Casimir bounds for spins 1/2 on a gyroelongated triangular pyramid

All 7 sites have spin s = 1/2. H = Σ J Sᵢ·Sⱼ over 15 bonds:
J = 1 on 1–2, 1–3, 1–4, 1–5, 1–7, 2–3, 2–5, 2–6, 2–7, 3–4, 3–6, 3–7, 4–5, 4–6, 5–6
Bound E₀, the lowest of its 128 energies, by splitting H into solvable pieces.

Bounds are rounded outwards (lower ones down, upper ones up). Gaps, the slack and its shares come from the printed numbers.

If H is a sum of pieces, E₀ is at least the sum of their lowest eigenvalues. S(A) sums the spins on the sites A, so S(A)² = Σ s(s+1) + 2Σ Sᵢ·Sⱼ. Two such spins of sizes a and b, coupled to c (written a ⊗ b → c), have S(A)·S(B) = [c(c+1) − a(a+1) − b(b+1)]/2. Images are under the 6 symmetries generated by (2 3)(4 5) and (1 2 3)(4 5 6).

Minimizing each bond, E₀ ≥ −15×(1/2)×(1/2 + 1) = −11.25. That would need S₁·S(2,3,4,5,7) = −5×0.75 = −3.75, below its minimum −1.75.

A star is a site with some of its neighbours. A linear program shares the couplings among stars:
  0.5 S₁·S(2,3,4,5,7) ≥ −0.5×(1/2)×(5/2 + 1) = −0.875; likewise S₂·S(1,3,5,6,7) and S₃·S(1,2,4,6,7)
  0.5 S₄·S(1,3,5,6) ≥ −0.5×(1/2)×(2 + 1) = −0.75; likewise S₅·S(1,2,4,6) and S₆·S(2,3,4,5)
  0.5 S₇·S(1,2,3) ≥ −0.5×(1/2)×(3/2 + 1) = −0.625
Pairs in several pieces get their full J: 2×0.5 = 1 on 1–2, 1–4, 1–7, 4–5 (and pairs equivalent by symmetry). So E₀ ≥ −3×0.875 − 3×0.75 − 0.625 = −5.5. No weights do better: ⟨Sᵢ·Sⱼ⟩ = −5/12 on 1–2, 1–3, 1–7, 2–3, 2–7, 3–7; −0.25 on 1–4, 1–5, 2–5, 2–6, 3–4, 3–6; −0.5 on 4–5, 4–6, 5–6 obeys all such inequalities at this energy. But it makes S(1,2,3,7)² = 3 + 2×(−6×5/12) = −2, below its minimum 0.

Adding triangles and tetrahedra:
  0.5 S(1,2,3,7)² ≥ 0
  0.5 S(1,4,5)² ≥ 0.5×(1/2)×(3/2) = 0.375; likewise S(2,5,6)² and S(3,4,6)²
Subtract the squares' s(s+1) terms, 6.5×0.75 = 4.875. So E₀ ≥ 3×0.375 − 4.875 = −3.75. Bicliques such as S(1,6)·S(2,3,4,5) gain nothing.

S(A)², S(B)² and S(A)·S(B) commute, so mixed pieces are solvable too, bonded or not:
  (2/27) S(1,4,5)·S(2,3,6,7) + (11/54) S(1,4,5)² + (1/27) S(2,3,6,7)² is least at 1/2 ⊗ 1 → 1/2: (2/27)×(−1) + (11/54)×(3/4) + (1/27)×2 = 11/72 [3 images]
  (1/3) S₁·S(2,3,4,5,7) + (1/18) S(2,3,4,5,7)² is least at 1/2 ⊗ 3/2 → 1: (1/3)×(−5/4) + (1/18)×(15/4) = −5/24 [3 images]
  −(4/9) S₄·S(2,7) + (1/9) S(2,7)² is least at 1/2 ⊗ 1 → 3/2: −(4/9)×(1/2) + (1/9)×2 = 0 [3 images]
  (1/6) S(4,5,6)² ≥ (1/6)×(1/2)×(3/2) = 1/8
Pairs in several pieces get their full J: 2×1/3 + 1/9 + 3×2/27 = 1 on 1–2; 11/27 + 1/3 + 1/9 + 2×2/27 = 1 on 1–4, 4–5; 2×1/9 + 3×2/27 − 4/9 = 0 on 1–6, 4–7; 1/3 + 2/9 + 2×1/9 + 3×2/27 = 1 on 1–7 (and pairs equivalent by symmetry). Subtract the squares' s(s+1) terms, (77/18)×(3/4) = 77/24. So E₀ ≥ 3×11/72 − 3×5/24 + 1/8 − 77/24 = −13/4.

Any state's mean energy bounds E₀ from above. A collinear state with 2, 3, 4 down frustrates 1–5, 1–7, 2–3, 3–4, 5–6 and gives −10×0.25 + 5×0.25 = −1.25. In a coupled state Sᵢ acts as gᵢS(A) (projection theorem), with g = 1 at first. Joining A to B adds the energy K times the product S(A)·S(B), where K = Σ J gᵢgⱼ over the bonds between them:
  Align S(1,6) to 1: g = 1/2.
  Align S(2,4) to 1: g = 1/2.
  Align S(3,5) to 1: g = 1/2.
  S(1,6) with S(2,4), 1 ⊗ 1 → 1: product (2 − 2 − 2)/2 = −1, K = 4×1×(1/2)×(1/2) = 1, energy −1; g scales by 1/2 and 1/2.
  S(1,2,4,6) with S(3,5), 1 ⊗ 1 → 0: product (0 − 2 − 2)/2 = −2, K = 8×1×(1/4)×(1/2) = 1, energy −2.
So E₀ ≤ −1 − 2 = −3, with S = 1/2 carried by S₇.

method | certified E₀ | relative gap to −3.1160
15 bonds | ≥ −11.2500 | 261%
+ 115 stars | ≥ −5.5000 | 77%
+ 12 triangles and tetrahedra | ≥ −3.7500 | 20%
+ 39 bicliques | ≥ −3.7500 | 20%
10 pieces as above | ≥ −3.2500 | 4.3%
SDP, ⟨O†O⟩ ≥ 0 for O linear in the spins (6 moments, <0.1 s) | ≥ −4.8730 | 56%
SDP, O quadratic (28 moments, <0.1 s) | ≥ −3.2507 | 4.3%
collinear | ≤ −1.2500 | 60%
coupled | ≤ −3.0000 | 3.7%
diagonalization (blocks ≤ 14, <0.1 s) | −3.1161 to −3.1160 | 0

Uncertified ⟨Sᵢ·Sⱼ⟩, averaged over images, in the ground state (coupled state in brackets): −0.250 (−0.250) on 1–2, −0.228 (−0.250) on 1–4, −0.083 (0.000) on 1–7, −0.250 (−0.250) on 4–5. The last split's slack, −3.116 + 3.25 = 0.134, divides among its pieces by how far their means in that state (from unrounded correlations) exceed their minima:
piece | mean | minimum | share with images
−(4/9) S₄·S(2,7) + (1/9) S(2,7)² | 0.0198 | 0 | 44%
(2/27) S(1,4,5)·S(2,3,6,7) + (11/54) S(1,4,5)² + (1/27) S(2,3,6,7)² | 0.1677 | 11/72 | 33%
(1/3) S₁·S(2,3,4,5,7) + (1/18) S(2,3,4,5,7)² | −0.1984 | −5/24 | 22%
(1/6) S(4,5,6)² | 0.125 | 0.125 | 0%
Rounding makes the shares total 99%.

Diagonalization finds S = 1/2 for the ground state. It puts other total spins, led by 3/2, above −1.8402, so at least 1.2758 higher.